When does the finite-range well (1 − r²)²/r first bind in the s wave? Pointwise and averaged bounds

Take H = −∇² − g v(r) (ħ = 1, mass ½) in the continuum in three dimensions, with v(r) = (1 − r²)²/r for r < 1 and v = 0 beyond. Bound states with ℓ = 0 appear at g = g₁, g₂, …. Write the radial function at zero energy as f, and bound g₁ by iterating from f₀ = 1 − r/2. Compare the start 1 − r⁴/5, and the case of ℓ = 1.

Bounds are rounded outwards (lower ones down, upper ones up), and Temple's parameter ρ is rounded down. Errors and gaps come from the printed numbers.

Let h = Gf be the bounded solution of −h″ − 2h′/r = v f on r ≤ 1 with h′(1) = −h(1), which joins on to the radial function 1/r outside. G has a positive kernel and eigenvalues 1/gⱼ, so g₁ lies between the extremes of f/Gf for any positive f (Collatz–Wielandt). Put fₙ₊₁ = Gfₙ.

v f₀ = 1/r − 1/2 − 2r + r² + r³ − r⁴/2
f₁ = 9/20 − r/2 + r²/12 + r³/6 − r⁴/20 − r⁵/30 + r⁶/84
f₀/f₁ has its minimum 1/(9/20) = 20/9 ≈ 2.2222 at r = 0, and has its maximum (1/2)/(9/70) = 35/9 ≈ 3.8889 at r = 1. Indeed f₀ − (20/9)f₁ = r(231 − 70r − 140r² + 42r³ + 28r⁴ − 10r⁵)/378 ≥ 0.
v f₁ = 9/(20r) − 1/2 − 49r/60 + 7r²/6 + 7r³/30 − 13r⁴/15 + 41r⁵/210 + 7r⁶/30 − 31r⁷/420 − r⁸/30 + r⁹/84
f₂ = 979547/5821200 − 9r/40 + r²/12 + 49r³/720 − 7r⁴/120 − 7r⁵/900 + 13r⁶/630 − 41r⁷/11760 − 7r⁸/2160 + 31r⁹/37800 + r¹⁰/3300 − r¹¹/11088
f₁/f₂ has its minimum (9/20)/(979547/5821200) = 2619540/979547 ≈ 2.6742 at r = 0, and has its maximum (9/70)/(36167/831600) = 106920/36167 ≈ 2.9563 at r = 1. Then f₃ and f₄ are found in the same way, but not written out.

G is symmetric, so aᵢ₊ⱼ = ∫₀¹ r² v fᵢ fⱼ dr depends only on i + j, and each aₖ/aₖ₊₁ is a Rayleigh quotient above g₁.
a₀ = 1/2 − 1/3 − 7/16 + 2/5 + 1/12 − 1/7 + 1/32 = 113/1120 ≈ 0.1008929
a₁ = 62537/1801800 ≈ 0.03470807, a₀/a₁ = 727155/250148 ≈ 2.906899
a₂ ≈ 0.012149356, a₁/a₂ ≈ 2.856783
a₃ ≈ 0.0042663845, a₂/a₃ ≈ 2.847694
a₄ ≈ 0.0014991447, a₃/a₄ ≈ 2.845879

Temple's inequality needs a number ρ ≤ g₂. Here Tr G = ∫₀¹ r v dr = 8/15 ≈ 0.53333, so g₁ ≤ a₁/a₂ ≤ 2.857 gives g₂ ≥ 1/(8/15 − 1/2.857) ≥ 5.45. With ρ = 5.45, g₁ ≥ (ρaₖ₊₁ − aₖ)/(ρaₖ₊₂ − aₖ₊₁) if the numerator is positive, and k = 0 gives about 0.0882661/0.0315059. The row for fₙ gives the extremes of fₙ₋₁/fₙ, and then Temple's lower and Rayleigh's upper bound from the unrounded moments up to a₂ₙ, each pair with its relative gap.

iterate | least ratio | greatest | gap/g₁ | Temple | Rayleigh | gap/g₁
f₁ | 2.22 | 3.89 | 59% | 2.801 | 2.857 | 2.0%
f₂ | 2.67 | 2.96 | 10% | 2.8438 | 2.84588 | 0.073%
f₃ | 2.803 | 2.866 | 2.2% | 2.845340 | 2.845427 | 0.0031%
f₄ | 2.8360 | 2.8494 | 0.47% | 2.8454024 | 2.84540625 | 0.00014%

A validated node count gives 2.845405316 < g₁ < 2.845405317, and g₂ ≈ 13.49. Measured from the middle of that interval, the last step divided the least ratio's error by 4.5 and Rayleigh's by 23. Knowing g₂ ≥ 13.4 would raise Temple's bound at f₂ to 2.845389, and cut its error from 0.056% to 0.00057%.

Starting instead from f₀ = 1 − r⁴/5:
v f₀ = 1/r − 2r + 4r³/5 + 2r⁵/5 − r⁷/5
f₁ = 832/1575 − r/2 + r³/6 − 2r⁵/75 − r⁷/140 + r⁹/450
f₀/f₁ has its minimum 1/(832/1575) = 1575/832 ≈ 1.8930 at r = 0, and has its maximum (4/5)/(49/300) = 240/49 ≈ 4.8980 at r = 1. Indeed f₀ − (1575/832)f₁ = r(15750 − 5250r² − 3328r³ + 840r⁴ + 225r⁶ − 70r⁸)/16640 ≥ 0.
v f₁ = 832/(1575r) − 1/2 − 1664r/1575 + 7r²/6 + 832r³/1575 − 43r⁴/50 + 149r⁶/700 − 16r⁸/1575 − 73r¹⁰/6300 + r¹²/450
f₂ = 51623/252000 − 416r/1575 + r²/12 + 416r³/4725 − 7r⁴/120 − 416r⁵/23625 + 43r⁶/2100 − 149r⁸/50400 + 8r¹⁰/86625 + 73r¹²/982800 − r¹⁴/94500
f₁/f₂ has its minimum (832/1575)/(51623/252000) = 10240/3971 ≈ 2.5787 at r = 0, and has its maximum (49/300)/(60626/1126125) = 735735/242504 ≈ 3.0339 at r = 1.
a₀ = 1/2 − 1/2 + 1/10 + 1/10 − 9/250 − 1/150 + 1/350 = 841/5250 ≈ 0.1601905
a₁ ≈ 0.05304490, a₀/a₁ ≈ 3.019903
a₂ ≈ 0.01844419, a₁/a₂ ≈ 2.875968
So a₁/a₂ gives g₁ ≤ 2.876, an error of 1.1% instead of 0.41%, and f₁/f₂ lies between 2.57 and 3.04, a gap of 17% instead of 10%.

For ℓ = 1, the radial function is r f, −h″ − 4h′/r = v f with h′(1) = −3h(1), and aᵢ₊ⱼ = ∫₀¹ r⁴ v fᵢ fⱼ dr. From f₀ = 1 − 3r/4:
v f₀ = 1/r − 3/4 − 2r + 3r²/2 + r³ − 3r⁴/4
f₁ = 49/360 − r/4 + 3r²/40 + r³/9 − 3r⁴/56 − r⁵/40 + r⁶/72
f₀/f₁ has its minimum 1/(49/360) = 360/49 ≈ 7.3469 at r = 0, and has its maximum (1/4)/(19/2520) = 630/19 ≈ 33.158 at r = 1.
v f₁ = 49/(360r) − 1/4 − 71r/360 + 11r²/18 − 17r³/252 − 179r⁴/360 + 247r⁵/1260 + 29r⁶/180 − 41r⁷/504 − r⁸/40 + r⁹/72
f₂ = 1384967/104781600 − 49r/1440 + r²/40 + 71r³/6480 − 11r⁴/504 + 17r⁵/10080 + 179r⁶/19440 − 247r⁷/88200 − 29r⁸/15840 + 41r⁹/54432 + r¹⁰/5200 − r¹¹/11088
f₁/f₂ has its minimum (49/360)/(1384967/104781600) = 14261940/1384967 ≈ 10.298 at r = 0, and has its maximum (19/2520)/(12223/27799200) = 1467180/85561 ≈ 17.148 at r = 1.
a₀ = 1/4 − 3/10 − 23/96 + 3/7 − 1/64 − 1/6 + 9/160 = 29/2240 ≈ 0.01294643
a₁ = 3743/4633200 ≈ 0.0008078650, a₀/a₁ = 1679535/104804 ≈ 16.02549
a₂ ≈ 0.000055221382, a₁/a₂ ≈ 14.62957
a₃ ≈ 3.8918680×10⁻⁶, a₂/a₃ ≈ 14.18891
a₄ ≈ 2.7747175×10⁻⁷, a₃/a₄ ≈ 14.02618
Tr G² = 43/6480 ≈ 0.0066358 and g₁ ≤ a₁/a₂ ≤ 14.63 allow ρ = 22.5. Temple's quotient at f₂ is about 0.0000323456/(2.35125×10⁻⁶), so the moments give 13.75 ≤ g₁ ≤ 14.03, while f₁/f₂ lies between 10.2 and 17.2. These gaps are 2.0% and 50% of the node count's g₁ ≈ 13.92.